Proving the ground-state spin of a hexagonal bipyramid as a hopping varies

The eight sites have one orbital each, and the 18 bonds are 1–2–…–7, 1–6, 1–7, 1–8, 2–7, 2–8, 3–7, 3–8, 4–7, 4–8, 5–7, 5–8 and 6–8. The Hamiltonian is H = −t Σ hᵢⱼ + Σ εᵢnᵢ + U Σ nᵢ↑nᵢ↓, where hᵢⱼ = Σσ (c†ᵢσ cⱼσ + h.c.) hops along a bond. Here t = −1 and U = 4, so energies are in units of |t|. The site energy εᵢ is −3 on sites 1, 2, 3, 4, 5 and 6, and 0 elsewhere.

Let H(λ) be this Hamiltonian with the hopping on 1–2, 1–6, 2–3, 3–4, 4–5 and 5–6 multiplied by λ. E(S) is the finite model's lowest energy with four electrons and total spin S. Which spin is lowest at each point of 0.6 ≤ λ ≤ 1.6?

Lower bounds are rounded down (after a tiny safety margin that can shift even round values), intervals where the spin is proved are rounded inwards, and those that contain a crossing outwards. Percentages come from the printed intervals.

Values on a grid prove nothing in between, but each E is a minimum of functions linear in λ, and so is concave. It therefore lies above the chord through any two lower bounds, between their points, and below the straight line ⟨H(λ)⟩ of any one trial state, whose slope is that state's hopping energy on the scaled bonds per unit λ. The lower bounds below come from verified Cholesky factorizations (the numbers of multiplets are 336 for S = 0 and 378 for S = 1; 1 s in all), and the lines from the lowest state at each point, rounded upwards.

λ | E(0) ≥ | line above E(0) | E(1) ≥ | line above E(1) | other spins ≥
0.6 | −16.4385 | −15.6828 − 1.2592λ | −16.1009 | −15.627 − 0.7896λ | −15.8792
0.95 | −16.9556 | −15.2575 − 1.7873λ | −16.9159 | −13.6733 − 3.4131λ | −16.8575
0.975 | −17.0012 | −15.1844 − 1.8632λ | −17.0015 | −13.6525 − 3.4347λ | −16.9287
1 | −17.0489 | −15.0964 − 1.9524λ | −17.0876 | −13.6319 − 3.4556λ | −17.0001
1.06 | −17.2908 | −12.6504 − 4.3777λ | −17.2964 | −13.5826 − 3.5035λ | −17.1720
1.1 | −17.4676 | −12.5594 − 4.4619λ | −17.4372 | −13.5499 − 3.5338λ | −17.2872
1.2 | −17.9240 | −12.3298 − 4.6616λ | −17.8799 | −11.4043 − 5.3962λ | −17.5771
1.262 | −18.2166 | −12.1882 − 4.7767λ | −18.2166 | −11.3232 − 5.4622λ | −17.7583
1.28 | −18.3029 | −12.1475 − 4.8087λ | −18.3151 | −11.3017 − 5.479λ | −17.8111
1.6 | −19.9201 | −11.5011 − 5.2617λ | −20.1042 | −11.0203 − 5.6773λ | −18.7656

The lines above E(0) from λ = 0.6 and 0.95 meet at λ ≈ 0.80534, at a height of −16.6969. The nearest rival chord, under E(1), is at −16.5790 there and clears both ends too, so S = 0 on that whole interval. Between λ = 1.2 and 1.262, the chord under E(1) minus the line −12.3298 − 4.6616λ above E(0) goes from 0.04382 to −0.0038608, which gives S = 0 from 1.2 up to 1.256. Between λ = 1.06 and 1.1, the chord under E(0) minus the line −13.5826 − 3.5035λ above E(1) goes from 0.00551 to −0.03115, which gives S = 1 from 1.06 up to 1.06601. The points were chosen one at a time, each near the middle of a long stretch that was still open. Using every interval's chords and the lines from its two ends, they decide this much:

point added | proved | share of the range left open
0.6 and 1.6 | S = 0 on (0.6, 0.72); S = 1 on (1.52, 1.6) | 80%
1 | S = 0 on (0.6, 0.92); S = 1 on (0.98, 1.02) and (1.4, 1.6) | 44%
1.2 | S = 0 on (0.6, 0.92) and (1.14, 1.24); S = 1 on (0.98, 1.04) and (1.31, 1.6) | 23%
1.1 | S = 0 on (0.6, 0.92) and (1.07, 1.24); S = 1 on (0.98, 1.05) and (1.31, 1.6) | 15%
1.28 | S = 0 on (0.6, 0.924) and (1.069, 1.26); S = 1 on (0.98, 1.053) and (1.264, 1.6) | 7.6%
0.95 | S = 0 on (0.6, 0.974) and (1.069, 1.26); S = 1 on (0.976, 1.053) and (1.264, 1.6) | 2.2%
1.06 | S = 0 on (0.6, 0.974) and (1.067, 1.26); S = 1 on (0.976, 1.066) and (1.264, 1.6) | 0.70%
1.262 | S = 0 on (0.6, 0.974) and (1.0666, 1.2616); S = 1 on (0.9758, 1.066) and (1.2622, 1.6) | 0.30%
0.975 | S = 0 on (0.6, 0.97469) and (1.06658, 1.26168); S = 1 on (0.97492, 1.06601) and (1.26216, 1.6) | 0.13%

The singlet and the triplet cross somewhere in 0.97469 ≤ λ ≤ 0.97492. At λ = 0.975 their lines' slopes are −1.8632 and −3.4347, so raising λ favours the triplet. The triplet and the singlet cross somewhere in 1.06601 ≤ λ ≤ 1.06658. At λ = 1.06 their lines' slopes are −3.5035 and −4.3777, so raising λ favours the singlet. The singlet and the triplet cross somewhere in 1.26168 ≤ λ ≤ 1.26216. At λ = 1.262 their lines' slopes are −4.7767 and −5.4622, so raising λ favours the triplet.